Rydberg blockade on a 22-site patch of the honeycomb lattice, at detuning Δ = 2

22 atoms sit on a triangular grid of spacing 1 (dots are empty):
 1   .   .   2   .   3
   4   5   .   6   7
 .   .   8   9   .   .
  10  11   .  12  13
 .   .  14  15   .   .
  16  17   .  18  19
20   .   .  21   .  22
A radius of 1.9 blockades 58 pairs. No such pair may be doubly excited. In units of half the Rabi frequency, H = −Σ σˣᵢ − Δk on the allowed configurations, where k counts excited atoms and Δ = 2. Bound the lowest energy E₀.

Bounds, including those on Hψ/ψ, ⟨k⟩ and the cliques' levels, are rounded outwards (lower ones down, upper ones up). Widths come from the printed bounds.

Keeping the blockade only inside the cliques {1,4,5}, {2,6,7,9}, {3}, {8,10,11,14}, {12,13}, {15,18,19,21}, {16,17,20}, {22} enlarges the space, which can only lower the energy. Each clique is then a superatom whose drive grows as √size, with lowest level −(2 + √(4 + 4×4))/2 > −3.237, −(2 + √(4 + 4×3))/2 = −3, −(2 + √(4 + 4×2))/2 > −2.733 and −(2 + √(4 + 4×1))/2 > −2.415, so E₀ ≥ −3×3.237 − 2×3 − 2.733 − 2×2.415 = −23.274.

Off-diagonal elements are ≤ 0, so E₀ ≥ min Hψ/ψ for any ψ > 0 (Barta). The N(k) configurations with k excitations leave at most F(k) atoms free to be excited. Take ψ = 1.1ᵏ. Then Hψ/ψ (last column) is lowest for an excited set that leaves the most free:
k | N | such a set | its free atoms | F | −k/1.1 − 2k − 1.1F ≥
0 | 1 | {} | {1…22} | 22 | −24.2
1 | 22 | {1} | {2,3,6…22} | 19 | −23.81
2 | 173 | {1,3} | {2,8…22} | 16 | −23.42
3 | 632 | {1,2,3} | {8,10…22} | 14 | −24.13
4 | 1158 | {1,2,3,20} | {8,10…15,18,19,21,22} | 11 | −23.74
5 | 1081 | {1,2,3,13,22} | {8,10,11,14,16,17,20,21} | 8 | −23.35
6 | 526 | {1,2,3,13,21,22} | {8,10,11,14,16,20} | 6 | −24.06
7 | 133 | {1,2,3,13,20,21,22} | {8,10,11,14} | 4 | −24.77
8 | 14 | {1,2,3,8,13,16,21,22} | {} | 0 | −23.28
So this ψ gives E₀ ≥ −24.77. From above, ψ = 2.4ᵏ weights the rows by N×5.76ᵏ, mostly k = 4 (1.8%), k = 5 (9.5%), k = 6 (26.5%), k = 7 (38.6%) and k = 8 (23.4%). The unrounded weights give ⟨k⟩ ≥ 6.719, so E₀ ≤ −(2 + 2/2.4)⟨k⟩ ≤ −19.03.

Now let ψ be any function of k. Barta gives E₀ ≥ −24.01 if every ratio r(k) = ψ(k+1)/ψ(k) has F(k)r(k) ≤ 24.01 − 2k − k/r(k−1). Rounding each down:
  r(0) = 24.01/22 → 1.091
  r(1) = (24.01 − 2 − 1/1.091)/19 → 1.11
  r(2) = (24.01 − 4 − 2/1.11)/16 → 1.138
  r(3) = (24.01 − 6 − 3/1.138)/14 → 1.098
  r(4) = (24.01 − 8 − 4/1.098)/11 → 1.124
  r(5) = (24.01 − 10 − 5/1.124)/8 → 1.195
  r(6) = (24.01 − 12 − 6/1.195)/6 → 1.164
  r(7) = (24.01 − 14 − 7/1.164)/4 → 0.999
and finally 24.01 − 16 − 8/0.999 ≈ 0.0020 ≥ 0. This is a tridiagonal eigenproblem with squared off-diagonals (k+1)F(k) = 22, 38, 48, 56, 55, 48, 42, 32. Rayleigh's upper bound replaces F(k) by its mean (k+1)N(k+1)/N(k), giving 22, 2²×173/22 ≈ 31.5, 3²×632/173 ≈ 32.9, 4²×1158/632 ≈ 29.3, 5²×1081/1158 ≈ 23.3, 6²×526/1081 ≈ 17.5, 7²×133/526 ≈ 12.4, 8²×14/133 ≈ 6.74.

Or each excited atom brings its own factor:
atoms | neighbours | factor | true occupation ≈
1, 20 | 1: {4,5} | 1.29 | 0.62
3, 22 | 3: {6,7} | 1.81 | 0.85
2, 21 | 2: {5,6,7,9} | 1.78 | 0.84
4, 16 | 4: {1,5,8,10} | 1.26 | 0.18
7, 19 | 7: {2,3,6,9,13} | 0.44 | 0.001
10 | 10: {4,8,11,14,16} | 0.81 | 0.10
13 | 13: {7,9,12,15,19} | 1.35 | 0.61
5, 17 | 5: {1,2,4,8,9,11} | 0.62 | 0.001
6, 18 | 6: {2,3,7,8,9,12} | 0.44 | 0.002
11 | 11: {5,8,9,10,14,15,17} | 0.84 | 0.44
12 | 12: {6,8,9,13,14,15,18} | 1.29 | 0.18
8, 14 | 8: {4,5,6,9,10,11,12,14} | 0.8 | 0.10
9, 15 | 9: {2,5,6,7,8,11,12,13,15} | 0.3 | 0.001
Of the 3740 configurations, none is worse than the first of these three:
  {1,2,3,8,15,16,22} excited, none free: −14 − 1/1.29 − 1/1.78 − 2/1.81 − 1/0.8 − 1/0.3 − 1/1.26 ≥ −21.819
  {1,2,3,8,15,20,22} excited, none free: −14 − 2/1.29 − 1/1.78 − 2/1.81 − 1/0.8 − 1/0.3 ≥ −21.801
  {1,2,3,10,12,20,21,22} excited, none free: −16 − 3/1.29 − 2/1.78 − 2/1.81 − 1/0.81 ≥ −21.789
So E₀ ≥ −21.819, against −24.77 with one factor.

Barta's and Rayleigh's bounds, each optimized separately, with parameters counted after symmetry and widths relative to the 4.5599 that driving provably gains below −16:
  ψ(k), from the two tridiagonal eigenvalues (8 parameters): [−24.0078, −19.0791], 108%
  a factor per excited atom (13 parameters, 0.1 s): [−21.7811, −20.5016], 28%
  × a function of k (20 parameters): [−21.4167, −20.5032], 20%
  × a factor per free atom (31 parameters, 0.7 s): [−20.8422, −20.5527], 6.3%
  × pair factors at distance 2 in the blockade graph (76 parameters, 5 s): [−20.6828, −20.5583], 2.7%
  eigenvector (all 3740 configurations): [−20.5600, −20.5599]

Eigenvectors also give E₀ ≥ −18.9611 at Δ = 1.75 and −22.2125 at 2.25. By concavity in Δ, the ground state's ⟨k⟩ lies between 4(20.5599 − 18.9611) = 6.3952 and 4(22.2125 − 20.5599) = 6.6104.